Counting the levels of a Coulomb centre inside an attractive shell

In the continuum in three dimensions, H = −½∇² + V(r) in atomic units, with V(r) = −1/r − e^(−(r − 3)²). For E = −0.008, −0.014 and −0.5, limit the number N(ℓ) of levels below E with angular momentum ℓ, and the total Σ(2ℓ + 1)N(ℓ).

Limits and their constants are rounded outwards to the digits shown (lower ones down, upper ones up), before being turned into whole counts; bounds on q may have an extra margin. The tables' limits and the percentages come from the printed numbers.

In t = ln r, N(ℓ) counts the levels of −d²/dt² − q below −λ², where λ = ℓ + ½ and q = r²(E − V)/0.5. At E = −0.008, q = 2r − 0.016r² + 2r²e^(−(r − 3)²), which peaks at r ≈ 62 and vanishes at 125. As q ≤ 62.51 ≤ 8.5², only ℓ ≤ 7 can count (Hardy). Each nodal interval needs its own share of ∫q₊^p dt, where q₊ = max(q, 0) (Bargmann for p = 1, otherwise Glaser–Martin–Grosse–Thirring):
∫q₊ dt ≈ 135.63, times 1/2, gives N ≤ 67.82/λ
∫q₊² dt ≈ 5486.1, times 3/16, gives N ≤ 1028.7/λ³
∫q₊⁴ dt ≈ 1.4099×10⁷, times 945/8192, gives N ≤ 1627000/λ⁷
Solvable wells in t, with y ∝ r^b, give both limits. Morse's c + A(2y − y²) has ⌈(√A − √(λ² − c))/|b| − ½⌉ levels. Pöschl and Teller's c + Ay/(1 + y)² has ⌈(√(A + b²/4) − 2√(λ² − c))/b − ½⌉ levels. A negative count means none. Interval arithmetic proves:
(a) Aimed at ℓ = 0, y = r/62 allows q ≥ 62(2y − y²), so N ≥ ⌈7.374 − λ⌉.
(b) Aimed at ℓ = 5, y = (r/55)³ allows q ≤ 26.89 + 168y/(1 + y)², so N ≤ ⌈3.850 − 2√(λ² − 26.89)/3⌉ for λ² > 26.89.
(c) Aimed at ℓ = 0, y = (r/45)^(2/3) allows q ≤ 83(2y − y²), so N ≤ ⌈13.166 − 3λ/2⌉.
The table has the three integral limits that depend on λ, which are to be rounded down, and the lettered ones, which are to be rounded up. Then come the range that all the limits prove, and the true N from a validated node count.
ℓ | p=1 | p=2 | p=4 | (a) | (b) | (c) | proved | N
0 | 135.7 | 8230 | 209000000 | 6.87 | none | 12.42 | 7–13 | 8
1 | 45.3 | 305 | 95300 | 5.87 | none | 10.92 | 6–11 | 7
2 | 27.2 | 65.9 | 2670 | 4.87 | none | 9.42 | 5–10 | 6
3 | 19.4 | 23.994 | 253 | 3.87 | none | 7.92 | 4–8 | 5
4 | 15.1 | 11.3 | 43.6 | 2.87 | none | 6.42 | 3–7 | 3
5 | 12.4 | 6.19 | 10.7 | 1.87 | 2.63 | 4.92 | 2–3 | 2
6 | 10.5 | 3.75 | 3.32 | 0.87 | 1.24 | 3.42 | 1–2 | 1
7 | 9.05 | 2.44 | 1.22 | −0.13 | 0.24 | 1.92 | 0–1 | 0
The total, 156, is bracketed by 7 + 18 + 25 + 28 + 27 + 22 + 13 = 140 and 13 + 33 + 50 + 56 + 63 + 33 + 26 + 15 = 289. For ℓ ≤ 7, Bargmann alone allows 1070, and all the integrals 757. Numerically, as λ rises from ½, N drops at λ ≈ 0.93, 2.04, 3.32, 3.96, 4.41, 5.41, 6.41 and 7.41. These have Σλ ≈ 33.89 and Σλ³ ≈ 1022, which are 50% and 99% of their Lieb–Thirring limits, 67.82 and 1028.7.

At E = −0.014, q = 2r − 0.028r² + 2r²e^(−(r − 3)²), which peaks at r ≈ 36 and vanishes at 71.4. As q ≤ 35.72 ≤ 6.5², only ℓ ≤ 5 can count. The integrals are about 82.063, 1975.8 and 1631900, so N ≤ 41.04/λ, 370.5/λ³ and 188300/λ⁷.
(a) Aimed at ℓ = 4, y = r/36 allows q ≥ −1.41 + 37(2y − y²), so N ≥ ⌈5.582 − √(λ² + 1.41)⌉.
(b) Aimed at ℓ = 0, y = r/33 allows q ≥ 33(2y − y²), so N ≥ ⌈5.244 − λ⌉.
(c) Aimed at ℓ = 4, y = √(r/22) allows q ≤ 2.48 + 38(2y − y²), so N ≤ ⌈11.829 − 2√(λ² − 2.48)⌉ for λ² > 2.48.
(d) Aimed at ℓ = 0, y = (r/26)^(2/3) allows q ≤ 60(2y − y²), so N ≤ ⌈11.119 − 3λ/2⌉.
ℓ | p=1 | p=2 | p=4 | (a) | (b) | (c) | (d) | proved | N
0 | 82.1 | 2970 | 24200000 | 4.29 | 4.74 | none | 10.37 | 5–11 | 6
1 | 27.4 | 110 | 11100 | 3.66 | 3.74 | none | 8.87 | 4–9 | 5
2 | 16.5 | 23.8 | 309 | 2.81 | 2.74 | 7.95 | 7.37 | 3–8 | 4
3 | 11.8 | 8.65 | 29.3 | 1.88 | 1.74 | 5.58 | 5.87 | 2–6 | 3
4 | 9.12 | 4.07 | 5.04 | 0.92 | 0.74 | 3.40 | 4.37 | 1–4 | 1
5 | 7.47 | 2.23 | 1.24 | −0.05 | −0.26 | 1.29 | 2.87 | 0–1 | 0
The total, 71, is bracketed by 5 + 12 + 15 + 14 + 9 = 55 and 11 + 27 + 40 + 42 + 36 + 11 = 167.

At E = −0.5, q = 2r − r² + 2r²e^(−(r − 3)²), which peaks at r ≈ 3.2 and vanishes at 4.16. As q ≤ 15.84 ≤ 4.5², only ℓ ≤ 3 can count. The integrals are about 9.5050, 85.087 and 14743, so N ≤ 4.753/λ, 15.96/λ³ and 1701/λ⁷.
(a) Aimed at ℓ = 0, y = (r/3.4)⁴ allows q ≥ 12(2y − y²), so N ≥ ⌈0.366 − λ/4⌉.
(b) Aimed at ℓ = 2, y = (r/3.1)⁸ allows q ≤ 1.14 + 64y/(1 + y)², so N ≤ ⌈0.619 − √(λ² − 1.14)/4⌉ for λ² > 1.14.
(c) Aimed at ℓ = 0, y = (r/2.4)^(5/2) allows q ≤ 0.22 + 72y/(1 + y)², so N ≤ ⌈2.931 − 4√(λ² − 0.22)/5⌉.
ℓ | p=1 | p=2 | p=4 | (a) | (b) | (c) | proved | N
0 | 9.51 | 128 | 218000 | 0.24 | none | 2.80 | 1–3 | 1
1 | 3.17 | 4.73 | 99.6 | −0.01 | 0.36 | 1.80 | 0–1 | 1
2 | 1.91 | 1.03 | 2.79 | −0.26 | 0.06 | 0.97 | 0–1 | 0
3 | 1.36 | 0.38 | 0.27 | −0.51 | −0.21 | 0.16 | 0 | 0
The total, 4, is bracketed by 1 and 3 + 3 + 5 = 11.